Exact dimer ground states of a spin-(1, 1, ½, ½) chain with two dimers per cell

Each cell n ∈ ℤ has spins aₙ, bₙ, cₙ and dₙ of lengths 1, 1, ½ and ½ (ħ = 1), in that order. With Tₙ = aₙ + bₙ and Uₙ = cₙ + dₙ,

H = D + λV, D = Σₙ [0.5 Tₙ² + Uₙ²], V = Σₙ [cₙ·Tₙ − aₙ·Uₙ − bₙ₊₁·Uₙ].

Singlets on these dimers have energy 0. Bracket the range −λ₋ ≤ λ ≤ λ₊ in which no state is lower.

Bounds are rounded outwards (lower ones down, upper ones up), but values after ≈ are rounded to the nearest. Percentages come from the printed bounds.

If C is a spin, or a sum of spins, outside a dimer of total spin T, and has length at most ℓ, then −r T²/2 ≤ C·T ≤ ℓ T²/2, with r = 1 for ℓ = ½ and ℓ + 1 otherwise, the triplet being the worst case. H ≥ 0 as long as each dimer's term in D pays for its terms in λV.

For λ > 0, the terms of V, grouped by dimer, obey cₙ·Tₙ ≥ −Tₙ²/2 and −(aₙ + bₙ₊₁)·Uₙ ≥ −2 Uₙ²/2, so λ₊ ≥ 1. H is also the sum of the translates of

0.2 T₁² + 0.3 T₂² + U₁² + λ[0.5 c₁·T₁ + 0.5 c₂·T₂ − a₁·U₁ − b₂·U₁],

which on a₁…c₂ first turns negative at |λ| = 1.0802 for total spin ½, 1.0796 for 3/2, 1.3483 for 5/2 and 1.6639 for 7/2 (and no sooner for any other), so λ₊ ≥ 1.079.

Any state with ⟨λV⟩ < 0 wins once |λ| > ⟨D⟩/|⟨V⟩|. Trial states that gained little or nothing are left out. As a product state that repeats every two cells, couple a₁ + c₁ (spin 3/2) with b₁ to total spin ½, pointing up, so that ⟨a₁·b₁⟩ = −5/3, ⟨b₁·c₁⟩ = −5/6, ⟨aᶻ₁⟩ = 5/9, ⟨cᶻ₁⟩ = 5/18 and ⟨bᶻ₁⟩ = −1/3; couple d₁ + b₂ (spin 3/2) with a₂ to total spin ½, pointing up, so that ⟨d₁·a₂⟩ = −5/6, ⟨a₂·b₂⟩ = −5/3, ⟨dᶻ₁⟩ = 5/18, ⟨bᶻ₂⟩ = 5/9 and ⟨aᶻ₂⟩ = −1/3; couple c₂ with d₂ to a singlet, so that ⟨c₂·d₂⟩ = −3/4. Per cell this has ⟨D⟩ = 94/81 and ⟨V⟩ = −133/162, so λ₊ ≤ 188/133 ≈ 1.4135. The best state of a finite run, with singlets elsewhere, gives λ₊ ≤ 1.2025 on a₁…b₂ (total spin 1) and 1.1701 on a₁…d₂ (1). Matrix-product states of bond dimension χ give λ₊ ≤ 1.9568/1.7208 ≤ 1.1372 (χ = 8), 1.6443/1.4676 ≤ 1.1205 (χ = 16) and 1.6766/1.4982 ≤ 1.1191 (χ = 32). Sharing each term among its copies in a cluster, equally or optimally, gives these lower bounds on λ₊:

best cluster tried of each length | equal shares | optimized | short of 1.1191 by | time
c₁…d₂ | 1.0160 | 1.063 | 5.0% | 0.03 s
a₁…c₂ | 0.9999 | 1.079 | 3.6% | 0.07 s
a₁…d₂ | 0.861 | 1.089 | 2.7% | 0.2 s
d₁…d₃ | 0.861 | 1.089 | 2.7% | 0.6 s
c₁…d₃ | 0.892 | 1.096 | 2.1% | 2 s

So 1.096 ≤ λ₊ ≤ 1.1191. The lower bound comes from the row c₁…d₃, and the upper from the state with χ = 32, by separate certificates that are not printed.

For λ < 0, the terms of −V, grouped by dimer, obey −cₙ·Tₙ ≥ −(1/2) Tₙ²/2 and (aₙ + bₙ₊₁)·Uₙ ≥ −3 Uₙ²/2, so λ₋ ≥ 2/3. H is also the sum of the translates of

(1/3) T₁² + (1/6) T₂² + U₁² + λ[c₁·T₁ − a₁·U₁ − b₂·U₁],

which on a₁…b₂ first turns negative at |λ| = 1.0288 for total spin 0, 0.8871 for 1, 1.1429 for 2 and 1.5977 for 3 (and no sooner for any other), so λ₋ ≥ 0.887.

As a product state that repeats every two cells, couple b₁ + d₁ (spin 3/2) with a₁ to total spin ½, pointing up, so that ⟨a₁·b₁⟩ = −5/3, ⟨a₁·d₁⟩ = −5/6, ⟨bᶻ₁⟩ = 5/9, ⟨dᶻ₁⟩ = 5/18 and ⟨aᶻ₁⟩ = −1/3; couple c₁ + a₂ (spin 3/2) with b₂ to total spin ½, pointing up, so that ⟨c₁·b₂⟩ = −5/6, ⟨a₂·b₂⟩ = −5/3, ⟨cᶻ₁⟩ = 5/18, ⟨aᶻ₂⟩ = 5/9 and ⟨bᶻ₂⟩ = −1/3; couple c₂ with d₂ to a singlet, so that ⟨c₂·d₂⟩ = −3/4. Per cell this has ⟨D⟩ = 94/81 and ⟨V⟩ = 155/162, so λ₋ ≤ 188/155 ≈ 1.2129. Finite runs give λ₋ ≤ 1.0814 on a₁…b₂ (total spin 1) and 1.0426 on a₁…d₂ (1). Matrix-product states give λ₋ ≤ 2.5211/2.4522 ≤ 1.0281 (χ = 4), 2.1789/2.2737 ≤ 0.9584 (χ = 8), 2.0235/2.1268 ≤ 0.9515 (χ = 16) and 2.0444/2.1509 ≤ 0.9505 (χ = 32). The shares printed above for a₁…b₂ are rounded, so its optimized bound below is higher. Clusters give these lower bounds on λ₋:

best cluster tried of each length | equal shares | optimized | short of 0.9505 by | time
a₁…b₂ | 0.878 | 0.888 | 6.6% | 0.02 s
a₁…c₂ | 0.879 | 0.889 | 6.5% | 0.05 s
a₁…d₂ | 0.6879 | 0.915 | 3.7% | 0.1 s
d₁…d₃ | 0.6879 | 0.915 | 3.7% | 0.4 s
c₁…d₃ | 0.797 | 0.929 | 2.3% | 2 s

So 0.929 ≤ λ₋ ≤ 0.9505. The lower bound comes from the row c₁…d₃, and the upper from the state with χ = 32, by separate certificates that are not printed.